Order of two Bloch levels at Γ in a hexagonal lattice with plane group p6mm

A particle in the infinite continuum has H = −∇² + V, with

V = 0.2 C₁ + 0.1 C₂ + 0.1 C₃ + 0.1 C₄
C₁ = cos x + cos y + cos(x − y)
C₂ = cos(2x − y) + cos(x − 2y) + cos(x + y)
C₃ = cos 2x + cos 2y + cos(2x − 2y)
C₄ = cos 3x + cos 3y + cos(3x − 3y)

The coordinates are the phases bᵢ·r of the cell's reciprocal basis, so ∇² = ∂x² + ∂x∂y + ∂y², with energies in units of ħ²b₁²/2m. Reciprocal vectors G = (h, j) have integer entries, and |G|² = h² + hj + j².

At Bloch vector k = (0, 0), sector A is even under (x, y) → (−x + y, y), and odd under (−x, −x + y). Sector B is odd under (−x, −x + y) and (x, x − y). Bound their lowest levels, E_A and E_B, and Δ = E_B − E_A.

Bounds and percentage ranges are rounded outwards (lower limits down, upper ones up). Percentages, and bounds on Δ for this V, come from the printed numbers.

Term by term V ≥ −(0.2×3 + 0.1×3 + 0.1×3 + 0.1×3) = −1.5, and subdividing the cell proves V ≥ v = −0.382.

Sector A has symmetrized waves of kinetic energy 1, 4, 7, …, of which eight are needed.

function | kinetic energy t | mean square
f₁ = sin x − sin y − sin(x − y) | 1 | 3/2
f₂ = sin 2x − sin 2y − sin(2x − 2y) | 4 | 3/2
f₃ = sin(3x − 2y) − sin(3x − y) + sin(2x − 3y) − sin(2x + y) − sin(x − 3y) + sin(x + 2y) | 7 | 3
f₄ = sin 3x − sin 3y − sin(3x − 3y) | 9 | 3/2
f₅ = sin(4x − 3y) − sin(4x − y) + sin(3x − 4y) − sin(3x + y) − sin(x − 4y) + sin(x + 3y) | 13 | 3
f₆ = sin 4x − sin 4y − sin(4x − 4y) | 16 | 3/2
f₇ = sin(5x − 3y) − sin(5x − 2y) + sin(3x − 5y) − sin(3x + 2y) − sin(2x − 5y) + sin(2x + 3y) | 19 | 3
f₈ = sin 5x − sin 5y − sin(5x − 5y) | 25 | 3/2

C₁f₁ = −f₁ + (1/2) f₂
C₂f₁ = f₁ − f₂ − (1/2) f₃
C₃f₁ = −(1/2) f₁ + (1/2) f₃ + (1/2) f₄
C₄f₁ = −(1/2) f₂ − (1/2) f₃ + (1/2) f₅ + (1/2) f₆
Vf₁ = −0.15 f₁ − 0.05 f₂ − 0.05 f₃ + 0.05 f₄ + 0.05 f₅ + 0.05 f₆
C₁f₂ = (1/2) f₁ − (1/2) f₃ + (1/2) f₄
C₂f₂ = −f₁ + (1/2) f₃ − (1/2) f₅
C₃f₂ = −f₂ + (1/2) f₆
C₄f₂ = −(1/2) f₁ + (1/2) f₃ + (1/2) f₇ + (1/2) f₈
Vf₂ = −0.05 f₁ − 0.1 f₂ + 0.1 f₄ − 0.05 f₅ + 0.05 f₆ + 0.05 f₇ + 0.05 f₈

So f₁ has energy θ = 1 − 0.15 = 0.85, and squared couplings (after normalization) w₂ = 0.05² = 0.0025, w₃ = 0.05²×2 = 0.005, w₄ = 0.05² = 0.0025, w₅ = 0.05²×2 = 0.005 and w₆ = 0.05² = 0.0025. Orthogonal to f₁ and f₂, H ≥ t + v ≥ 7 − 0.382 = 6.618. So E = 0.8473 is a lower bound if the Schur complement of H − E on f₁ and f₂ is nonnegative. Each other function lowers that by at most the product of its couplings over t + v − E, which leaves 3/2 × [[a, b], [b, c]], with
a = 0.0027 − 0.005/5.7707 − 0.0025/7.7707 − 0.005/11.7707 − 0.0025/14.7707 ≥ 0.00091
c = 3.0527 − 0.01/7.7707 − 0.005/11.7707 − 0.0025/14.7707 − 0.005/17.7707 − 0.0025/23.7707 ≥ 3.05043
|b| = |−0.05 − 0.005/7.7707 + 0.005/11.7707 − 0.0025/14.7707| ≤ 0.05039
As a > 0 and ac ≥ b², E_A ≥ 0.8473. From above, f₁ + u f₂ has energy (0.85 − 0.1 u + 3.9 u²)/(1 + u²), and u = 0.016 gives E_A ≤ 0.8492.

Sector B starts at t = 1, 3, 4, …, of which 15 are needed.

function | t | mean square
g₁ = cos y − cos(x − y) | 1 | 1
g₂ = cos(2x − y) − cos(x + y) | 3 | 1
g₃ = cos 2y − cos(2x − 2y) | 4 | 1
g₄ = cos(3x − y) − cos(2x + y) | 7 | 1
g₅ = cos(3x − 2y) − cos(x + 2y) | 7 | 1
g₆ = cos(2x − 3y) − cos(x − 3y) | 7 | 1
g₇ = cos 3y − cos(3x − 3y) | 9 | 1
g₈ = cos(4x − 2y) − cos(2x + 2y) | 12 | 1
g₉ = cos(4x − y) − cos(3x + y) | 13 | 1
g₁₀ = cos(4x − 3y) − cos(x + 3y) | 13 | 1
g₁₁ = cos(3x − 4y) − cos(x − 4y) | 13 | 1
g₁₂ = cos 4y − cos(4x − 4y) | 16 | 1
g₁₃ = cos(5x − 2y) − cos(3x + 2y) | 19 | 1
g₁₄ = cos(3x − 5y) − cos(2x − 5y) | 19 | 1
g₁₅ = cos 5y − cos(5x − 5y) | 25 | 1

C₁g₁ = −(1/2) g₁ − (1/2) g₂ + (1/2) g₃
C₂g₁ = −(1/2) g₁ − (1/2) g₃ − (1/2) g₅ − (1/2) g₆
C₃g₁ = (1/2) g₁ + g₂ − (1/2) g₄ + (1/2) g₆ + (1/2) g₇
C₄g₁ = (1/2) g₃ + (1/2) g₄ + (1/2) g₅ − (1/2) g₉ + (1/2) g₁₁ + (1/2) g₁₂
Vg₁ = −0.1 g₁ + 0.1 g₃ + 0.05 g₇ − 0.05 g₉ + 0.05 g₁₁ + 0.05 g₁₂
C₁g₃ = (1/2) g₁ − (1/2) g₂ − (1/2) g₅ − (1/2) g₆ + (1/2) g₇
C₂g₃ = −(1/2) g₁ − (1/2) g₄ + (1/2) g₆ − (1/2) g₁₀ − (1/2) g₁₁
C₃g₃ = −(1/2) g₃ − (1/2) g₈ + (1/2) g₁₂
C₄g₃ = (1/2) g₁ + (1/2) g₄ + (1/2) g₅ − (1/2) g₁₃ + (1/2) g₁₄ + (1/2) g₁₅
Vg₃ = 0.1 g₁ − 0.1 g₂ − 0.05 g₃ − 0.05 g₅ − 0.05 g₆ + 0.1 g₇ − 0.05 g₈ − 0.05 g₁₀ − 0.05 g₁₁ + 0.05 g₁₂ − 0.05 g₁₃ + 0.05 g₁₄ + 0.05 g₁₅

Here θ = 1 − 0.1 = 0.9, and w₃ = 0.1² = 0.01, w₇ = 0.05² = 0.0025, w₉ = 0.05² = 0.0025, w₁₁ = 0.05² = 0.0025 and w₁₂ = 0.05² = 0.0025. Keeping g₁ and g₃, with E = 0.8958 below 3 − 0.382:
a = 0.0042 − 0.0025/7.7222 − 0.005/11.7222 − 0.0025/14.7222 ≥ 0.00327
c = 3.0542 − 0.01/1.7222 − 0.005/5.7222 − 0.01/7.7222 − 0.0025/10.7222 − 0.005/11.7222 − 0.0025/14.7222 − 0.005/17.7222 − 0.0025/23.7222 ≥ 3.045
|b| = |0.1 − 0.005/7.7222 + 0.0025/11.7222 − 0.0025/14.7222| ≤ 0.0994
As a > 0 and ac ≥ b², E_B ≥ 0.8958. From above, g₁ + u g₃ has energy (0.9 + 0.2 u + 3.95 u²)/(1 + u²), and u = −0.033 gives E_B ≤ 0.8968.

So far 0.0466 ≤ Δ ≤ 0.0495, which already puts A lower. Now let P project on a sector's n functions of least kinetic energy, listed above or not. Ritz's upper bound ignores the rest. Schur's lower bound keeps the couplings to them, but lowers V to −0.382 among them. Aronszajn's lowers W = V + 0.382 ≥ 0 to WP(PWP)⁻¹PW, and also bounds the second level, which Temple's inequality needs.

sector | n | Ritz (upper) | Schur | Aronszajn | Temple | (upper − best lower)/splitting | time
A | 1 | 0.8500 | 0.8473 | 0.8473 | 0.8437 | 5.6% | 3 ms
A | 3 | 0.84837 | 0.84744 | 0.84744 | 0.84508 | 1.9% | 3 ms
A | 7 | 0.84746196 | 0.84746186 | 0.84746186 | 0.84746114 | 0.00021% | 3 ms
B | 1 | 0.9000 | 0.8954 | 0.8954 | 0.8883 | 9.5% | 3 ms
B | 3 | 0.89672 | 0.89583 | 0.89583 | 0.89183 | 1.8% | 3 ms
B | 7 | 0.89645 | 0.89584 | 0.89584 | 0.89266 | 1.3% | 3 ms
B | 18 | 0.89586020 | 0.89586000 | 0.89586000 | 0.89585773 | 0.00041% | 3 ms

Hence 0.04839804 ≤ Δ ≤ 0.04839834, and A is lower. Among all the levels at this k (uncertified), E_A is band 2 and E_B is shared by bands 3 and 4.

First-order perturbation theory gives Δ = 0.05. Second order gives 0.85 − 0.0025/3 − 0.005/6 − 0.0025/8 − 0.005/12 − 0.0025/15 ≈ 0.8474375 for A, which is provably too low, by 0.050% to 0.051% of |Δ|. For B it gives 0.9 − 0.01/3 − 0.0025/8 − 0.005/12 − 0.0025/15 ≈ 0.8957708, which is provably too low, by about 0.18% of |Δ|.

By Hellmann–Feynman, ⟨C⟩ is a level's slope in that term's amplitude. The means in the converged states are uncertified, and the last column is proved.

term | mean in f₁ | in state A | in g₁ | in state B | Δ without the term
C₁ | −1 | −0.98 | −1/2 | −0.53 | [−0.0468, −0.0467]
C₂ | 1 | 0.95 | −1/2 | −0.47 | [0.192, 0.193]
C₃ | −1/2 | −0.49 | 1/2 | 0.49 | [−0.0546, −0.0545]
C₄ | 0 | −0.04 | 0 | −0.04 | [0.0484, 0.0485]

Removing C₁ or C₃ reverses the order.